Symmetry sectors of spinless fermions on a triangle with a tail

The bonds ⟨ij⟩ are 1–2, 1–3, 2–3, 3–4. N fermions have H = Σ [V nᵢnⱼ − t(cᵢ†cⱼ + cⱼ†cᵢ)]. Enclose the lowest eigenvalue E₀, and find its symmetry, for
  (a) N = 2; t = 1 on 1–2 and −1 elsewhere; V = 2 on 1–2 and −2 elsewhere
  (b) N = 2; t = 2; V = 3
  (c) N = 2; t = −1; V = 2
  (d) N = 2; t = 2 on 3–4 and 3 elsewhere; V = 2 on 1–2 and −1 elsewhere

Bounds are rounded outwards (lower ones down, upper ones up).

(a) Label each site by its occupation, and order the creation operators by site. A symmetry relabels them, and reordering gives a sign. Split the 6 states by their sign under the site swap (1 2). In a sector, the amplitudes of a few configurations fix the rest, and each row below gives Hψ at one of them.

Sector (+), on 1010, 1001, 0011: [[−3, 1, 0], [1, −1, 1], [0, 2, −2]]. Its characteristic polynomial is x³ + 6x² + 8x − 2. At x = −3.68 − u, it is −(u³ + 5.04u² + 4.4672u + 0.0216…), which has no zero for u ≥ 0, and at x = −3.67 it has the other sign, about 0.023. So the lowest root lies between −3.68 and −3.67.

Sector (−), on 1100, 1010, 1001: [[2, 2, 0], [1, −1, 1], [0, 1, 1]]. Each diagonal entry, less the sizes of the rest of its row, gives the start of a Gershgorin disc: 0, −3, 0. So no level is below −3.

So −3.68 ≤ E₀ ≤ −3.67, in sector (+). Every level of the other sector is at least 0.67 higher.

(b) Split the 6 states by their sign under the site swap (1 2).

Sector (+), on 1010, 1001, 0011: [[1, −2, 0], [−2, −2, −2], [0, −4, 3]]. Its polynomial is x³ − 2x² − 17x + 26. At x = −3.96 − u, it is −(u³ + 13.88u² + 45.8848u + 0.142…), and at x = −3.95 it is about 0.32. So the lowest root lies between −3.96 and −3.95.

Sector (−), on 1100, 1010, 1001: [[3, −4, 0], [−2, 5, −2], [0, −2, 2]]. Gershgorin's discs start at −1, 1, 0. So no level is below −1.

So −3.96 ≤ E₀ ≤ −3.95, in sector (+). Every level of the other sector is at least 2.95 higher.

(c) Split the 6 states by their sign under the site swap (1 2).

Sector (+), on 1010, 1001, 0011: [[3, 1, 0], [1, 1, 1], [0, 2, 2]]. Gershgorin's discs start at 2, −1, 0. So no level is below −1.

Sector (−), on 1100, 1010, 1001: [[2, 2, 0], [1, 1, 1], [0, 1, −1]]. Its polynomial is x³ − 2x² − 4x + 2. At x = −1.52 − u, it is −(u³ + 6.56u² + 9.0112u + 0.0526…), and at x = −1.51 it is about 0.037. So the lowest root lies between −1.52 and −1.51.

So −1.52 ≤ E₀ ≤ −1.51, in sector (−). Every level of the other sector is at least 0.51 higher. A bound from the fully symmetric sector alone would have been false.

(d) Split the 6 states by their sign under the site swap (1 2).

Sector (+), on 1010, 1001, 0011: [[−4, −2, 0], [−2, −3, −3], [0, −6, −1]]. Its polynomial is x³ + 8x² − 3x − 64. At x = −7.18 − u, it is −(u³ + 13.54u² + 36.7772u + 0.187…), and at x = −7.17 it is about 0.18. So the lowest root lies between −7.18 and −7.17.

Sector (−), on 1100, 1010, 1001: [[2, −6, 0], [−3, 2, −2], [0, −2, 3]]. Gershgorin's discs start at −4, −3, 1. So no level is below −4.

So −7.18 ≤ E₀ ≤ −7.17, in sector (+). Every level of the other sector is at least 3.17 higher.